Proving the ground-state spin of a tetrahedral d³ complex as the hopping varies

The cluster has eight orbitals and nine electrons, with model parameters in eV:
- ion A: orbitals xz, yz, xy, z² and x²−y² at ε = −3.5, with xz, yz and xy raised by 1; U = 3, J = 0.5
- ligand L: orbitals xz, yz and xy at ε = 0; no interaction
Each atom has Σ εᵢnᵢ + U Σ nᵢ↑nᵢ↓, plus Kanamori's (U − 5J/2)nᵢnⱼ − 2J Sᵢ·Sⱼ + J(c†ᵢ↑c†ᵢ↓cⱼ↓cⱼ↑ + h.c.) for each pair of its orbitals. The hopping −t Σσ (c†ᵢσ cⱼσ + h.c.) has t = 1.2 for A(xz)–L(xz), A(yz)–L(yz) and A(xy)–L(xy). Ligand orbitals are named after the d orbitals whose symmetry they share.

Let H(λ) be this Hamiltonian with every hopping multiplied by λ. E(S) is the finite model's lowest energy with nine electrons and total spin S. Which spin is lowest at each point of 1 ≤ λ ≤ 2?

Lower bounds are rounded down, intervals where the spin is proved are rounded inwards, and those that contain a crossing outwards. Percentages come from the printed intervals.

Values on a grid prove nothing in between, but each E is a minimum of functions linear in λ, and so is concave. It therefore lies above the chord through any two lower bounds, between their points, and below the straight line ⟨H(λ)⟩ of any one trial state, whose slope is that state's hopping energy per unit λ. The lower bounds below come from verified Cholesky factorizations (the numbers of multiplets are 2352 for S = 1/2 and 1344 for S = 3/2; 8.6 s in all), and the lines from the lowest state at each point, rounded upwards.

λ | E(1/2) ≥ | line above E(1/2) | E(3/2) ≥ | line above E(3/2) | other spins ≥
1 | −6.6220 | −2.6267 − 3.9951λ | −7.0250 | −3.6697 − 3.3551λ | −3.8564
1.5 | −8.8332 | −1.6538 − 4.7862λ | −8.8786 | −2.8666 − 4.0079λ | −4.7693
1.56 | −9.1226 | −1.5426 − 4.8589λ | −9.1209 | −2.7741 − 4.0684λ | −4.8935
2 | −11.3627 | −0.7655 − 5.2985λ | −10.9962 | −2.1248 − 4.4356λ | −5.8797

The lines above E(3/2) from λ = 1 and 1.5 meet at λ ≈ 1.23024, at a height of −7.7973. The nearest rival chord, under E(1/2), is at −7.6402 there and clears both ends too, so S = 3/2 on that whole interval. Between λ = 1.5 and 1.56, the chord under E(1/2) minus the line −2.8666 − 4.0079λ above E(3/2) goes from 0.04525 to −0.003676, which gives S = 3/2 from 1.5 up to 1.555. The points were chosen one at a time, each near the middle of a long stretch that was still open. Using every interval's chords and the lines from its two ends, they decide this much:

point added | proved | share of the range left open
1 and 2 | S = 3/2 on (1, 1.29); S = 1/2 on (1.73, 2) | 44%
1.5 | S = 3/2 on (1, 1.543); S = 1/2 on (1.583, 2) | 4.0%
1.56 | S = 3/2 on (1, 1.5576); S = 1/2 on (1.5581, 2) | 0.050%

The quartet and the doublet cross somewhere in 1.5576 ≤ λ ≤ 1.5581. At λ = 1.56 their lines' slopes are −4.0684 and −4.8589, so raising λ favours the doublet.